From DQ towards DQG, one inequality at a time: HBSeH with B–Se at 3.8 Å, (7e, 6o)

The model geometry is planar Cs, with these bond lengths in Å: B–Se 1.88; B–H1 1.20; Se–H2 1.48. Angles: H1–B–Se 125°, H2–Se–B 98°. Dihedral: H1–B–Se–H2 180°. From there B–Se is set to 3.8 Å, the pieces moving rigidly. H is the Coulomb Hamiltonian of 7 electrons in the 6 natural orbitals of a ²A′ CASSCF/cc-pVDZ solution, with 17 inner orbitals (13 a′, 4 a″) kept full. This finite model is defined by its integrals in double precision, and its lower bounds say nothing about the continuum.

Orbitals (Cs labels; main atomic weights; outer means beyond the valence shells):
1 (a′): Se 4s
2 (a″): Se 4pπ
3 (a′): on B; B 2s 69%, B 2p 29%
4 (a′): Se 4p
5 (a′): B 2p
6 (a″): outer Se d

The determinant Φ with occupations |222100⟩ and unpaired spins up lies at −2425.4992 hartree. E is H's lowest doublet eigenvalue, in millihartree (mEh) from there, and −E will be called the correlation energy. Starting from the DQ lower bound, how much does each short violated inequality of type G buy?

Energy bounds are rounded outwards (lower ones down, upper ones up). The gaps and percentages that follow come from the printed numbers.

⟨H⟩ is linear in the one- and two-electron density matrices (the moments), so its minimum under conditions that every state obeys is a lower bound, here certified in interval arithmetic. The minimizing moments are called the optimum. With annihilators a, occupations n = a†a and their total N, ⟨B†B⟩ ≥ 0 for any linear combination B of monomials aa (D), a†a† (Q) or a†a (G). With S_z = S = 1/2, the sum rules are ⟨X(N↑ − 4)⟩ = ⟨X(N↓ − 3)⟩ = ⟨XS₊⟩ = 0 for X = 1 or a†a.

Full CI (108 ²A′ functions) gives a state Ψ with the leading weights |222100⟩ 0.944, |220120⟩ 0.045, |112201⟩ 0.0044, |202102⟩ 0.0019, |221110⟩ 0.0015, |221020⟩ 0.00078 and occupations 1.995, 1.991, 1.904, 1.005, 0.096, 0.009. Ψ proves E ≤ −32.088 and is numerically exact, so a lower bound's gap to that is its own slack. DQ gives E ≥ −79.7, a gap of 148% of the correlation energy, and DQG gives E ≥ −33.313 (3.8%, in 0.4 s). Each step below finds a few monomials that expose a violation in the last optimum, imposes the condition on all their combinations (a small block of its matrix), and minimizes again. Progress is given as a share of the way from DQ to DQG. Moments are uncertified, and those of the DQ optimum include the occupations 1.860, 1.649, 1.212, 1.239, 0.855, 0.185.

Step 1. The optimum violates G on orbitals 2 [Se 4pπ], 3 [on B], 5 [B 2p] and 6 [outer Se d]. Take B₁ = a†₅↑a₂↓ and B₂ = a†₃↑a₆↓.
rounded mean of | Ψ | DQ
B₁†B₁ = n₂↓(1−n₅↑) = n₂↓ − n₂↓n₅↑ | 0.948 | 0.234
B₂†B₂ = (1−n₃↑)n₆↓ = n₆↓ − n₃↑n₆↓ | 0.000 | −0.024
B₁†B₂ = a†₂↓a₅↑a†₃↑a₆↓ = a†₂↓a†₃↑a₆↓a₅↑ | −0.003 | −0.253
The last column's −0.024 for B₂ is already impossible, and the cross term makes it worse. For B = B₁ + B₂, ⟨B†B⟩ = 0.234 − 0.024 − 2×0.253 = −0.296, against 0.942 in Ψ. Then E ≥ −78.4, up by 1.3, and 2.8% of the way.

Step 2. The optimum violates G on orbitals 5 [B 2p] and 6 [outer Se d]. For B = a†₅↑a₆↓, B†B = (1−n₅↑)n₆↓ = n₆↓ − n₅↑n₆↓ has the mean 0.003 in Ψ, but −0.145 in that optimum. Then E ≥ −64.8, up by 13.6, and 32% of the way.

Step 3. The optimum violates G on orbitals 2 [Se 4pπ], 3 [on B], 5 [B 2p] and 6 [outer Se d]. Take B₁ = a†₆↑a₃↓ and B₂ = a†₂↑a₅↓.
rounded mean of | Ψ | after step 2
B₁†B₁ = n₃↓(1−n₆↑) = n₃↓ − n₃↓n₆↑ | 0.945 | 0.574
B₂†B₂ = (1−n₂↑)n₅↓ = n₅↓ − n₂↑n₅↓ | 0.000 | 0.059
B₁†B₂ = a†₃↓a₆↑a†₂↑a₅↓ = a†₂↑a†₃↓a₆↑a₅↓ | −0.003 | −0.339
For B = B₁ + 2B₂, the last column gives ⟨B†B⟩ = 0.574 + 4×0.059 − 4×0.339 = −0.546, against 0.933 in Ψ. Then E ≥ −64.0, up by 0.8, and 34% of the way.

Step 4. The optimum violates G on orbitals 2 [Se 4pπ] and 3 [on B]. For B = a†₂↑a₃↓, B†B = (1−n₂↑)n₃↓ = n₃↓ − n₂↑n₃↓ has the mean 0.005 in Ψ, but −0.106 in that optimum. Then E ≥ −62.6, up by 1.4, and 37% of the way.

Step 5. The optimum violates G on orbitals 2 [Se 4pπ], 3 [on B], 5 [B 2p] and 6 [outer Se d]. Take B₁ = a†₆↑a₅↓ and B₂ = a†₂↑a₃↓.
rounded mean of | Ψ | after step 4
B₁†B₁ = n₅↓(1−n₆↑) = n₅↓ − n₅↓n₆↑ | 0.047 | 0.118
B₂†B₂ = (1−n₂↑)n₃↓ = n₃↓ − n₂↑n₃↓ | 0.005 | 0.000
B₁†B₂ = a†₅↓a₆↑a†₂↑a₃↓ = a†₂↑a†₅↓a₆↑a₃↓ | 0.001 | −0.157
In the last column B₂ has a mean square of about zero, which by Cauchy–Schwarz leaves no room for such a cross term. For B = B₁ + B₂, ⟨B†B⟩ = 0.118 + 0.000 − 2×0.157 = −0.196, against 0.054 in Ψ. Then E ≥ −61.6, up by 1.0, and 39% of the way.

Step 6. The optimum violates G on orbitals 3 [on B] and 4 [Se 4p]. For B = a†₃↑a₄↓, B†B = (1−n₃↑)n₄↓ = n₄↓ − n₃↑n₄↓ has the mean 0.001 in Ψ, but −0.054 in that optimum. Then E ≥ −61.5, up by 0.1, and 39% of the way.

Step 7. The optimum violates G on orbitals 2 [Se 4pπ], 3 [on B], 5 [B 2p] and 6 [outer Se d]. Take B₁ = a†₃↑a₂↓ and B₂ = a†₅↑a₆↓.
rounded mean of | Ψ | after step 6
B₁†B₁ = n₂↓(1−n₃↑) = n₂↓ − n₂↓n₃↑ | 0.047 | 0.050
B₂†B₂ = (1−n₅↑)n₆↓ = n₆↓ − n₅↑n₆↓ | 0.003 | 0.000
B₁†B₂ = a†₂↓a₃↑a†₅↑a₆↓ = a†₂↓a†₅↑a₆↓a₃↑ | 0.001 | −0.088
In the last column B₂ has a mean square of about zero, which by Cauchy–Schwarz leaves no room for such a cross term. For B = B₁ + B₂, ⟨B†B⟩ = 0.050 + 0.000 − 2×0.088 = −0.126, against 0.052 in Ψ. Then E ≥ −61.1, up by 0.4, and 40% of the way.

Step 8. The optimum violates G on orbitals 5 [B 2p] and 6 [outer Se d]. For B = a†₅↓a₆↑, B†B = (1−n₅↓)n₆↑ = n₆↑ − n₅↓n₆↑ has the mean 0.006 in Ψ, but −0.040 in that optimum. Then E ≥ −61.0, up by 0.1, and 40% of the way.

Step 9. The optimum violates G on orbitals 2 [Se 4pπ], 3 [on B] and 5 [B 2p]. Take B₁ = a†₂↑a₃↑ and B₂ = a†₂↓a₅↓.
rounded mean of | Ψ | after step 8
B₁†B₁ = (1−n₂↑)n₃↑ = n₃↑ − n₂↑n₃↑ | 0.005 | 0.062
B₂†B₂ = (1−n₂↓)n₅↓ = n₅↓ − n₂↓n₅↓ | 0.000 | 0.061
B₁†B₂ = a†₃↑a₂↑a†₂↓a₅↓ = −a†₂↓a†₃↑a₅↓a₂↑ | 0.000 | 0.103
In the last column the cross term's size exceeds the Cauchy–Schwarz limit √(0.062×0.061) = 0.061. For B = B₁ − B₂, ⟨B†B⟩ = 0.062 + 0.061 − 2×0.103 = −0.083, against 0.005 in Ψ. Then E ≥ −60.9, up by 0.1, and 41% of the way.

Step 10. The optimum violates G on orbitals 2 [Se 4pπ], 3 [on B] and 6 [outer Se d]. Take B₁ = a†₃↑a₂↓ and B₂ = a†₃↑a₆↓.
rounded mean of | Ψ | after step 9
B₁†B₁ = n₂↓(1−n₃↑) = n₂↓ − n₂↓n₃↑ | 0.047 | 0.052
B₂†B₂ = (1−n₃↑)n₆↓ = n₆↓ − n₃↑n₆↓ | 0.000 | 0.000
B₁†B₂ = (1 − n₃↑)a†₂↓a₆↓ | 0.000 | −0.068
In the last column B₂ has a mean square of about zero, which by Cauchy–Schwarz leaves no room for such a cross term. For B = B₁ + B₂, ⟨B†B⟩ = 0.052 + 0.000 − 2×0.068 = −0.084, against 0.047 in Ψ. Then E ≥ −60.8, up by 0.1, and 41% of the way.

Some later steps, taken in the same way:
step | type | the block's lowest eigenvalue | E ≥ | of the way | gap over −E
15 | G | −0.051 | −59.7 | 43% | 86%
20 | G | −0.017 | −59.2 | 44% | 84%
30 | G | −0.017 | −58.1 | 47% | 81%
40 | G | −0.0076 | −56.6 | 50% | 76%

At step 10, withdrawing the block of step 1, 2, 3, 4, 5, 6, 7, 8, 9 or 10 would cost 0.9, under 0.1, 2.1, under 0.1, 1.2, 0.1, 0.6, 0.1, 0.1 or 0.1 mEh. After step 40, the whole matrix still has an eigenvalue of −0.26 in G.